A Robin wall in a linear potential

(a) A particle on x > 0, with ψ′(0) = −ψ(0), has H = −d²/dx² + V with V = 4x (ħ²/2m = 1). Enclose its lowest energy E₀.
(b) As in (a), with V = 9x.

Bounds are rounded outwards (lower ones down, upper ones up). Gaps and percentages come from the rounded numbers as printed.

(a) The energy is ∫(ψ′² + Vψ²) − ψ(0)². Completing the square with any W gives ∫((ψ′ + Wψ)² + Uψ²), with U = V + W′ − W², plus a boundary term. The boundary term is (W(0) − 1)ψ(0)², so W(0) = 1 gives E₀ ≥ inf U.

For W = 1, U = 4x − 1, and
  U + 1 = 4x ≥ 0
so E₀ ≥ −1.

With W = 1 + ax/(x + 2), inf U is largest near a = 2.92. For W = 1 + 3x/(x + 2), U = 4x + 6/(x + 2)² − 4(2x + 1)²/(x + 2)², and
  (x + 2)²(U − 31/80) = 4x³ − 31x²/80 − 31x/20 + 9/20 = (x − 2/5)²(4x + 45/16) + 3x/50 ≥ 0
so E₀ ≥ 31/80 > 0.387.

Upper bound. In this form of the energy a trial state needs no condition at 0. Take ψ = (1 + 3x/2)φ with φ = e^(−5x/2), so that ψ′/φ = −15x/4 − 1. Averaging over the normalized φ², ⟨xⁿ⁺¹⟩/⟨xⁿ⟩ = (n + 1)/5, so ⟨x⟩ = 1/5, ⟨x²⟩ = 2/25 and ⟨x³⟩ = 6/125. Then
  norm = ⟨9x²/4 + 3x + 1⟩ = 9/50 + 3/5 + 1 = 89/50
  kinetic = ⟨225x²/16 + 15x/2 + 1⟩ = 9/8 + 3/2 + 1 = 29/8
  potential = ⟨9x³ + 12x² + 4x⟩ = 54/125 + 24/25 + 4/5 = 274/125
Also ψ(0)²/∫φ² = 5, so E₀ ≤ (29/8 + 274/125 − 5)/(89/50) = 817/1780 < 0.459.

So 0.387 ≤ E₀ ≤ 0.459, a gap of 5.0% of the height above the sum of min V and the bare contact level (1.45). Numerically (uncertified) E₀ ≈ 0.4514. On the same scale the lower bounds −1.000 and 0.387 miss it by 100% and 4.4%, and the upper by 0.52%.

(b) The boundary term is (W(0) − 1)ψ(0)², so W(0) = 1 gives E₀ ≥ inf U.

For W = 1, U = 9x − 1, and
  U + 1 = 9x ≥ 0
so E₀ ≥ −1.

With W = 1 + ax/(x + 5), inf U is largest near a = 11.1. For W = 1 + 11x/(x + 5), U = 9x + 55/(x + 5)² − (12x + 5)²/(x + 5)², and
  (x + 5)²(U − 6/5) = 9x³ − 276x²/5 + 93x = 9x(x − 46/15)² + 209x/25 ≥ 0
so E₀ ≥ 6/5 = 1.2.

Upper bound. Take ψ = (1 + 2x)φ with φ = e^(−3x), so that ψ′/φ = −6x − 1. Averaging over the normalized φ², ⟨xⁿ⁺¹⟩/⟨xⁿ⟩ = (n + 1)/6, so ⟨x⟩ = 1/6, ⟨x²⟩ = 1/18 and ⟨x³⟩ = 1/36. Then
  norm = ⟨4x² + 4x + 1⟩ = 2/9 + 2/3 + 1 = 17/9
  kinetic = ⟨36x² + 12x + 1⟩ = 2 + 2 + 1 = 5
  potential = ⟨36x³ + 36x² + 9x⟩ = 1 + 2 + 3/2 = 9/2
Also ψ(0)²/∫φ² = 6, so E₀ ≤ (5 + 9/2 − 6)/(17/9) = 63/34 < 1.853.

So 1.200 ≤ E₀ ≤ 1.853, a gap of 23% of the height above the sum of min V and the bare contact level (2.83). Numerically (uncertified) E₀ ≈ 1.8284. On the same scale the lower bounds −1.000 and 1.200 miss it by 100% and 22%, and the upper by 0.87%.